Hydrogen in a hard sphere with an electric field and a magnetic field

In atomic units and without spin, H = ½(p + A)² − 1/r + 30z, with A = 4(−y, x, 0), in the continuum ball r < 1, with ψ = 0 at its wall. Enclose E, the lowest level with L_z = −2. Levels are counted within that sector.

Bounds are rounded outwards (lower ones and floors down, upper ones up). Gaps come from the printed numbers.

Split off U = 30z + 8(x² + y²), which is at least −30 in the ball. The rest, including 4L_z, separates, and local energies bound its first levels:
level | orbital | at least | with U = −30
1 | 3d | 6.96 | −23.04
2 | 4f | 14.89 | −15.11
3 | 5g | 24.03 | −5.97
4 | 4d | 31.31 | 1.31
5 | 6h | 34.37 | 4.37
6 | 5f | 44.39 | 14.39
7 | 7i | 45.91 | 15.91
8 | 8k | 58.62 | 28.62

Try f = r²(1 − r)Y(2, −2), where Y(ℓ, m) are normalized spherical harmonics with Condon–Shortley signs.
  zY(2, −2) = r[(√7/7)Y(3, −2)], and ⟨r⟩ = 7/10.
  (x² + y²)Y(2, −2) = r²[(6/7)Y(2, −2) − (2√3/21)Y(4, −2)], and ⟨r²⟩ = 28/55.
With ⟨½p²⟩ = 18 and ⟨1/r⟩ = 3/2, E ≤ 18 − 1.5 − 8 + 192/55 ≤ 12.00, and the variance is 220.1. Temple's bound E ≥ ⟨H⟩ − variance/(ρ − ⟨H⟩) needs a floor ρ under level 2 but above ⟨H⟩, and −15.11 is too low.

To raise it, replace U by sU − 30(1 − s), so that every level rises with s. A floor ρ for one level then stays valid at larger s. There, each negative root of (H − ρ)v = μ(H − ρ)²v in a basis gives a floor ρ + 1/μ for one of the levels below (Lehmann). With 105 polynomials, and each s chosen beforehand from their Ritz values:
s | floor used | new floors, from level 1 | seconds, given the matrices
0.35 | 28.62 for level 8 | −12.37, −4.01, 5.29, 12.37, 15.71, 25.49, 27.29 | 0.005
0.6 | 25.49 for level 6 | −5.75, 3.50, 13.16, 19.85, 23.74 | 0.005
0.7 | 23.74 for level 5 | −3.30, 6.40, 16.26, 22.75 | 0.005
0.9 | 22.75 for level 4 | 1.32, 12.00, 22.34 | 0.005
1 | 22.34 for level 3 | 3.50, 14.70 | 0.004
With ρ = 14.70 as the floor for level 2, the single function f gives about 11.991 − 220.1/2.709, so E ≥ −70. Four orthogonal functions, each normalized, do better:
function | row of H | row of H² | coefficient
r²(1 − r)Y(2, −2) | 12.0, 8.1, 0, −0.7 | 363.9, 287.4, 181.1, 43.9 | 5
r³(1 − r)Y(3, −2) | 8.1, 21.2, 12.6, 9.9 | 287.4, 1027.8, 2072.4, 558.6 | −5
r³(1 − r)(r − 3/4)Y(3, −2) | 0, 12.6, 60.2, 3.0 | 181.1, 2072.4, 7976.4, 564.3 | 1
r⁴(1 − r)Y(4, −2) | −0.7, 9.9, 3.0, 32.7 | 43.9, 558.6, 564.3, 2197.2 | 1
That mixture has ⟨H⟩ ≈ 291.9/52 ≈ 5.6, ⟨H²⟩ ≈ 7664.7/52 ≈ 147.4 and variance 116, so −8 ≤ E ≤ 6.

Lehmann's lower bound is Temple's for the best mixture. Here it and Ritz's upper bound use polynomials in r, x, y and z that vanish at the wall, and Δ ≈ 11.2 is the distance to level 2.
degree | functions | Lehmann from 14.70 | Ritz | gap/Δ | seconds, given the matrices
3 | 1 | −70 | 12 | 7.3 | 0.003
4 | 3 | 0.5 | 6.4 | 0.53 | 0.003
5 | 6 | 3.1 | 4.4 | 0.12 | 0.004
6 | 10 | 3.46 | 3.68 | 0.020 | 0.004
7 | 15 | 3.503 | 3.534 | 0.0028 | 0.004
9 | 28 | 3.50951 | 3.50984 | 2.9e-5 | 0.004
11 | 45 | 3.509608 | 3.509622 | 1.3e-6 | 0.005
13 | 66 | 3.509621107 | 3.509621168 | 5.4e-9 | 0.006
The first floor, −15.11, is below E itself.

The best function has ⟨z⟩ ≈ −0.365 (f has 0) and ⟨x² + y²⟩ ≈ 0.303 (f has 0.436), and its largest weights are 0.5229 on Y(2, −2), 0.3620 on Y(3, −2), 0.0986 on Y(4, −2), 0.0149 on Y(5, −2) and 0.0015 on Y(6, −2) (uncertified).

Scaling the applied fields:
factor | steps in s | level 2's floor before | after | lower | upper
0.1 | 1 | 19.09 | 22.09 | 14.1272 | 14.1273
0.3 | 1 | 11.49 | 20.06 | 12.2114 | 12.2115
0.7 | 4 | −3.71 | 17.26 | 7.5556 | 7.5557
1 | 5 | −15.11 | 14.70 | 3.5096 | 3.5097
1.3 | 6 | −26.51 | 11.99 | −0.8746 | −0.8745